Is there a gap in a four-state chain with the moves 01 ↔ 22, 12 ↔ 21 and 31 ↔ 32?

Each site of an infinite chain has the states |0⟩, |1⟩, |2⟩, |3⟩, and H = Σhᵢ, where hᵢ acts on 2 consecutive sites as P₁ + P₂ + P₃ + P₄, with orthogonal projectors on
P₁: 3|01⟩ − |22⟩
P₂: |12⟩ − 2|21⟩
P₃: 3|31⟩ − |32⟩
P₄: |13⟩
Bound Δ, the infimum of the positive spectrum over all finite defects and domain walls between zero-energy states.

All bounds are rounded outwards (lower ones down, upper ones up). The percentage width comes from the printed bounds.

The moves conserve the count N(3). Up to period 3, the repeating patterns on which no term acts are 0, 1, 3, 02, 03, 002, 003, 023 and 033.

Upper bounds. H maps a finite defect in such patterns only to other shapes and positions of it, and any positive level among these is at least Δ (z is the Bloch phase per step, tried at ±1). A search of hundreds of defects for low levels gave these examples:
- …000 1 000… and …000 22 000… form a closed class, which stays in place. On it 10H = [[9,−3], [−3,1]]. Here there is 1 zero mode, and the next level is 1.
- …111 2 111… only hops, in steps of 1. On it 5H = 5 − 2z − 2z⁻¹. At z = 1 this is 1/5.
- …000 1 333… and …000 22 333… form a closed class, which stays in place. On it 10H = [[19,−3], [−3,1]]. Here the lowest level is (10 − 3√10)/10 ≤ 0.0513168.

On 3 sites, h₁+h₂ splits the strings on which it acts into connected classes:
001 022 (and 6 more with this spectrum): [[9,−3], [−3,1]]/10, eigenvalues 0, 1
011 101 122 212 221: [[9,0,0,0,−3], [0,9,−3,0,0], [0,−3,3,−4,0], [0,0,−4,10,−4], [−3,0,0,−4,9]]/10, characteristic polynomial x(1250x⁴ − 5000x³ + 7175x² − 4350x + 927), eigenvalues 0, 0.496, 0.921, 1.08, 1.50
012 021 201 222: [[11,−4,0,−3], [−4,8,0,0], [0,0,9,−3], [−3,0,−3,2]]/10, characteristic polynomial x(x − 1)(100x² − 200x + 81), eigenvalues 0, (10 − √19)/10, 1, (10 + √19)/10
013 223 (and 1 more with this spectrum): [[19,−3], [−3,1]]/10, characteristic polynomial 10x² − 20x + 1, eigenvalues (10 − 3√10)/10, (10 + 3√10)/10
112 121 211: [[1,−2,0], [−2,5,−2], [0,−2,4]]/5, eigenvalues 0, 3/5, 7/5
113 (and 2 more with this spectrum): 1
123 213: [[1,−2], [−2,9]]/5, characteristic polynomial 5x² − 10x + 1, eigenvalues (5 − 2√5)/5, (5 + 2√5)/5
131 132: [[19,−3], [−3,11]]/10, eigenvalues 1, 2
301 311 312 321 322: [[9,0,0,0,−3], [0,9,0,−3,0], [0,0,11,−4,−3], [0,−3,−4,9,0], [−3,0,−3,0,2]]/10, characteristic polynomial x(2500x⁴ − 10000x³ + 14325x² − 8650x + 1827), eigenvalues 0, 0.483, 0.945, 1.05, 1.52

A short certificate, checked exactly, is M = 0.621{h₁,h₂} + 0.379{h₂,h₃} + {h₁,h₃} + ΣᵢΣ_P aᵢ(P) Pᵢ ≥ 0, where h = ΣP:
projector | a₁, a₂, a₃ | 1 − Σa
P₁ | 0.515, 0.433, 0.038 | 0.014
P₂ | 0.458, 0.374, 0.154 | 0.014
P₃ | 0.55, 0.43, 0.006 | 0.014
P₄ | 0.001, 0.675, 0.31 | 0.014
The anticommutators have total weight 1 at each distance up to 2, as in H², and farther terms commute and have products ≥ 0. So the translates of M add up to at most H² − 0.014H, and Δ ≥ 0.014.

Lower bounds. Let εₘ be the least nonzero level of m consecutive terms with open ends. Terms more than 1 apart commute, so their products are ≥ 0, and ‖h‖ ≤ 1. Squaring the block and adding its translates, as Knabe did, then gives Δ ≥ (mεₘ − 1)/(m − 1), which no length below makes positive. More flexibly, a semidefinite program makes Σᵢⱼhᵢhⱼ/(m − |i − j|) − γΣhᵢ/m + Y⊗1 − 1⊗Y ≥ 0 on the block, where Y acts on the excited states of m − 1 terms, within each class of strings that they connect. Over all translates Y cancels and only distant products are missing, so H² ≥ γH and Δ ≥ γ.
m | largest matrix | εₘ ≥ | in the class of | unknowns in Y | γ | seconds
2 | 5 | 0.0513 | 013 | 4 | fails (≈ −0.080) | 0.04
3 | 13 | 0.0513 | 0013 | 51 | 0.0513166 | 0.3
4 | 35 | 0.0513 | 00013 | – | not run | 0.1
5 | 96 | 0.0513 | 000013 | – | not run | 0.3

What mattered at m = 3. Each version of that inequality is limited by a worst block state (uncertified), whose products at distance 0, 1, … add up to about the best γ, in units of its energy. With Y = 0 it has 30, 50, 20% of its energy on successive terms (averaged over degenerate states), whereas Y forces equal shares.
version | % of its energy in the leading parts of h | products by distance | γ
Y = 0 | P₄: 50, P₃: 30, P₁: 20 | 1.000, −1.423, ≈0 | none
no products beyond distance 1 | P₂: 60, P₄: 40, the rest: <1 | 1.0000, −0.9980 | 0.00197
full | P₄: 50, P₃: 30, P₁: 20 | 1.0000, −0.9487, ≈0 | 0.0513166

So 0.0513166 ≤ Δ ≤ 0.0513168, a width of under 0.001% of the upper bound.